Can one electron bind four equal nuclei as a chain with a short middle bond, in a π state? Bounding the critical charge with a few certificates

An electron moves around these fixed nuclei, whose positions in bohr are R times these (x, y, z):
  1: charge 1 at (0, 0, −1.8)
  2: charge 1 at (0, 0, −0.5)
  3: charge 1 at (0, 0, 0.5)
  4: charge 1 at (0, 0, 1.8)
E(R) is the lowest level that is odd in x. In atomic units, without the constant repulsion between the nuclei, H = −∇²/2 + V, where V is the sum over the nuclei of −(charge)/(distance from the nucleus). The lowest such state is χ = x times a positive function, as it has no nodes beyond those that its symmetry forces. Since ∇²χ = 0, ∇²(χf) = χΔf, where Δf = ∇²f + 2∇χ·∇f/χ.

The nuclei repel with an energy C/R, where C, the sum of their inverse distances at R = 1, is just over 3.685. If every nucleus has charge Z ≤ 2 instead, and all distances are divided by Z, the total energy is Z²(E(R) + ZC/R). An atom and bare nuclei far apart have −Z²/8 in this symmetry. So the shape is bound only if
  ZC < −R(E(R) + 1/8).
Variational calculations with many Gaussians find the right side largest near R = 10, where E ≈ −0.3469 makes it 2.219 (computed). So the condition can be met up to about Z = 0.602. The task is to prove, without a basis set, that the right side is at most K = 2.3 for every R up to 50.

A few values of R are enough. With lengths in units of R, R²H is the kinetic energy plus R times a fixed potential, so R²E(R) is a minimum of linear functions of R. It is therefore concave, and lies above its chords. It is 0 at R = 0. The claim is that it lies above the parabola −R²/8 − KR. If a proved bound E ≥ e puts it above by a margin
  m = R²(1/8 + e) + KR,
call √(8m) that point's radius. The chord between two points R₁ < R₂ stays above the parabola if R₂ − R₁ is at most the sum of their radii, since the tangent from each point touches the parabola one radius away. So it is enough to cover the range from 0 to 50 with intervals of these radii, the last of them centred at 50 or beyond.

The local energy of φ = χ exp(−S) is
  W = Hφ/φ = V + ΔS/2 − |∇S|²/2.
For any state ψ of this symmetry, integration by parts gives ⟨ψ|H − W|ψ⟩ = ∫|∇ψ − ψ∇φ/φ|²/2 ≥ 0, so E ≥ inf W (Barta's inequality). Here S must be finite inside the region. It may have cusps, but no kink across a surface, which would add a delta function to W. “Proved” means that W ≥ the bound was verified for all configurations by interval arithmetic on boxes, with 1/r as a coordinate far away, and with each pole bounded through its coefficient. Proved bounds on E, and their radii, are rounded down.

Terms that are alike share a coefficient, and are written as sums:
  Σ is over all the nuclei
  Σ_A is over nuclei 1 and 4
  Σ_B is over nuclei 2 and 3
  Σ_K is over the pair (2, 3), 1.0R apart
  Σ_L is over the pairs (1, 2) and (4, 3), 1.3R apart
Inside a sum, a is the electron's distance from the first nucleus and b from the second. So |∇a| = 1 and Δa = 4/a, and c = ∇a·∇b is the cosine of the angle between the directions to the two nuclei. Also r² = x² + y² + z².

Each new term in S comes from a scan of simple ones, with constants sized from the charges and the variational calculation at that R. Every candidate in turn is added, with all the coefficients roughly optimized, and one is picked by how much of the gap to the computed E it closes, with a penalty for its length. The other candidates shown are sampled afterwards, favouring those that gain, but leaving out any that beat it or nearly tie.

Round 1. Try R = 3. There E ≈ −0.739 (computed), which would allow a radius of 3.3. With only the terms Σ_A(a) and Σ_B(a), S loses too much of the margin. Try about 35 candidates for another term, including these:
  term | best bound | radius
  ln(Σ(1/(10 + a)²)) | −0.774 | 2.9
  1/Σ(1/(10 + a)) | −0.764 | 3.0
  ln(0.7 Σ_A(exp(−0.4a)) + Σ_B(exp(−0.4a))) | −0.749 | 3.2
Keep ln(0.7 Σ_A(exp(−0.4a)) + Σ_B(exp(−0.4a))).
With S = 0.14 Σ_A(a) + 0.1 Σ_B(a) − 1.5 ln(0.7 Σ_A(exp(−0.4a)) + Σ_B(exp(−0.4a))), E ≥ −0.752 is proved.
So m = 3²(1/8 − 0.752) + 2.3×3 ≈ 1.26, and the radius is at least 3.1, which reaches from 0 to 6.1. The intervals now reach R = 6.1.

Round 2. Step beyond the intervals by about the last radius, and try R = 9. There E ≈ −0.3711 (computed), which would allow a radius of 2.5. The terms so far give at best −0.3805 (computed), which loses too much of the margin. Try about 100 candidates for another term, including these:
  term | best bound | radius
  ln(0.5 Σ_A(exp(−0.25a)) + Σ_B(exp(−0.25a))) | −0.3743 | 2.0
  ln(Σ(1/(20 + a))) | −0.3775 | 1.4
  ln(1.5 Σ_A(exp(−0.5a)) + Σ_B(exp(−0.5a))) | −0.3741 | 2.0
Keep ln(1.5 Σ_A(exp(−0.5a)) + Σ_B(exp(−0.5a))).
With S = 0.07 Σ_A(a) + 0.066 Σ_B(a) − 2.02 ln(0.7 Σ_A(exp(−0.4a)) + Σ_B(exp(−0.4a))) + 0.7 ln(1.5 Σ_A(exp(−0.5a)) + Σ_B(exp(−0.5a))), E ≥ −0.3742 is proved.
So m = 9²(1/8 − 0.3742) + 2.3×9 ≈ 0.515, and the radius is at least 2, which reaches from 7 to 11. That leaves a hole between 6.1 and 7.

Round 3. Try R = 6.5, inside the hole. There E ≈ −0.458 (computed), which would allow a radius of 2.7.
With S = 0.09 Σ_A(a) + 0.085 Σ_B(a) − 1.67 ln(0.7 Σ_A(exp(−0.4a)) + Σ_B(exp(−0.4a))) + 0.4 ln(1.5 Σ_A(exp(−0.5a)) + Σ_B(exp(−0.5a))), E ≥ −0.463 is proved.
So m = 6.5²(1/8 − 0.463) + 2.3×6.5 ≈ 0.670, and the radius is at least 2.3, which reaches from 4.2 to 8.8. The intervals now reach R = 11.

Round 4. Step beyond the intervals by about the last radius, and try R = 13. There E ≈ −0.2950 (computed), which would allow a radius of 3.1.
With S = 0.05 Σ_A(a) + 0.04 Σ_B(a) − 2.29 ln(0.7 Σ_A(exp(−0.4a)) + Σ_B(exp(−0.4a))) + 0.9 ln(1.5 Σ_A(exp(−0.5a)) + Σ_B(exp(−0.5a))), E ≥ −0.2988 is proved.
So m = 13²(1/8 − 0.2988) + 2.3×13 ≈ 0.528, and the radius is at least 2, which reaches from 11 to 15. The intervals now reach R = 15.

Round 5. Step beyond the intervals by about the last radius, and try R = 17. There E ≈ −0.2541 (computed), which would allow a radius of 3.8. The terms so far give at best −0.2580 (computed), which loses too much of the margin. Try about 100 candidates for another term, including these:
  term | best bound | radius
  ln(0.5 Σ_A(exp(−0.25a)) + Σ_B(exp(−0.25a))) | −0.2552 | 3.4
  Σ_K(ln(50 + (a − b)²)) | −0.2550 | 3.5
  Σ_L(a/(a + b)) | −0.2571 | 2.7
Keep Σ_K(ln(50 + (a − b)²)).
With S = 0.04 Σ_A(a) − 0.014 Σ_B(a) − 1.87 ln(0.7 Σ_A(exp(−0.4a)) + Σ_B(exp(−0.4a))) + 0.4 ln(1.5 Σ_A(exp(−0.5a)) + Σ_B(exp(−0.5a))) + 0.32 Σ_K(ln(50 + (a − b)²)), E ≥ −0.2553 is proved.
So m = 17²(1/8 − 0.2553) + 2.3×17 ≈ 1.44, and the radius is at least 3.3, which reaches from 13.7 to 20.3. The intervals now reach R = 20.3.

Round 6. Step beyond the intervals by about the last radius, and try R = 23. There E ≈ −0.2203 (computed), which would allow a radius of 4.5.
With S = 0.027 Σ_A(a) − 0.008 Σ_B(a) − 2.44 ln(0.7 Σ_A(exp(−0.4a)) + Σ_B(exp(−0.4a))) + 0.9 ln(1.5 Σ_A(exp(−0.5a)) + Σ_B(exp(−0.5a))) + 0.22 Σ_K(ln(50 + (a − b)²)), E ≥ −0.221 is proved.
So m = 23²(1/8 − 0.221) + 2.3×23 ≈ 2.12, and the radius is at least 4.1, which reaches from 18.9 to 27.1. The intervals now reach R = 27.1.

Round 7. Step beyond the intervals by about the last radius, and try R = 30. There E ≈ −0.1982 (computed), which would allow a radius of 5.0.
With S = 0.022 Σ_A(a) − 0.0047 Σ_B(a) − 2.538 ln(0.7 Σ_A(exp(−0.4a)) + Σ_B(exp(−0.4a))) + ln(1.5 Σ_A(exp(−0.5a)) + Σ_B(exp(−0.5a))) + 0.166 Σ_K(ln(50 + (a − b)²)), E ≥ −0.1991 is proved.
So m = 30²(1/8 − 0.1991) + 2.3×30 ≈ 2.31, and the radius is at least 4.2, which reaches from 25.8 to 34.2. The intervals now reach R = 34.2.

Round 8. Step beyond the intervals by about the last radius, and try R = 38. There E ≈ −0.1828 (computed), which would allow a radius of 5.6.
With S = 0.018 Σ_A(a) − 0.0031 Σ_B(a) − 2.525 ln(0.7 Σ_A(exp(−0.4a)) + Σ_B(exp(−0.4a))) + ln(1.5 Σ_A(exp(−0.5a)) + Σ_B(exp(−0.5a))) + 0.133 Σ_K(ln(50 + (a − b)²)), E ≥ −0.1841 is proved.
So m = 38²(1/8 − 0.1841) + 2.3×38 ≈ 2.06, and the radius is at least 4, which reaches from 34 to 42. The intervals now reach R = 42.

Round 9. The end of the range needs a certificate of its own, so try R = 50. There E ≈ −0.16901 (computed), which would allow a radius of 6.3. The terms so far give at best −0.17037 (computed), which loses too much of the margin. Try about 100 candidates for another term, including these:
  term | best bound | radius
  Σ_A(ln(50 + a²)) | −0.16968 | 5.1
  1/Σ(1/(20 + a)) | −0.16918 | 6.0
  ln(Σ(exp(−0.25a))) | −0.16914 | 6.1
Keep ln(Σ(exp(−0.25a))).
With S = 0.006 Σ_A(a) − 0.003 Σ_B(a) + 3.727 ln(0.7 Σ_A(exp(−0.4a)) + Σ_B(exp(−0.4a))) + ln(1.5 Σ_A(exp(−0.5a)) + Σ_B(exp(−0.5a))) + 0.14 Σ_K(ln(50 + (a − b)²)) − 10 ln(Σ(exp(−0.25a))), E ≥ −0.16923 is proved.
So m = 50²(1/8 − 0.16923) + 2.3×50 ≈ 4.43, and the radius is at least 5.9, which reaches from 44.1 to 55.9. That leaves a hole between 42 and 44.1.

Round 10. Try R = 43, inside the hole. There E ≈ −0.1761 (computed), which would allow a radius of 5.9.
With S = 0.004 Σ_A(a) − 0.004 Σ_B(a) + 3.72 ln(0.7 Σ_A(exp(−0.4a)) + Σ_B(exp(−0.4a))) − ln(1.5 Σ_A(exp(−0.5a)) + Σ_B(exp(−0.5a))) + 0.15 Σ_K(ln(50 + (a − b)²)) − 6 ln(Σ(exp(−0.25a))), E ≥ −0.1764 is proved.
So m = 43²(1/8 − 0.1764) + 2.3×43 ≈ 3.86, and the radius is at least 5.5, which reaches from 37.5 to 48.5. The intervals now reach R = 55.9.

These 10 certificates prove E(R) ≥ −1/8 − 2.3/R for all R ≤ 50. So at none of those sizes can one electron bind this shape if 0.625 ≤ Z ≤ 2, where the lower end is just over K/C. In particular, H₄³⁺ is not bound in this shape and state at any of these sizes.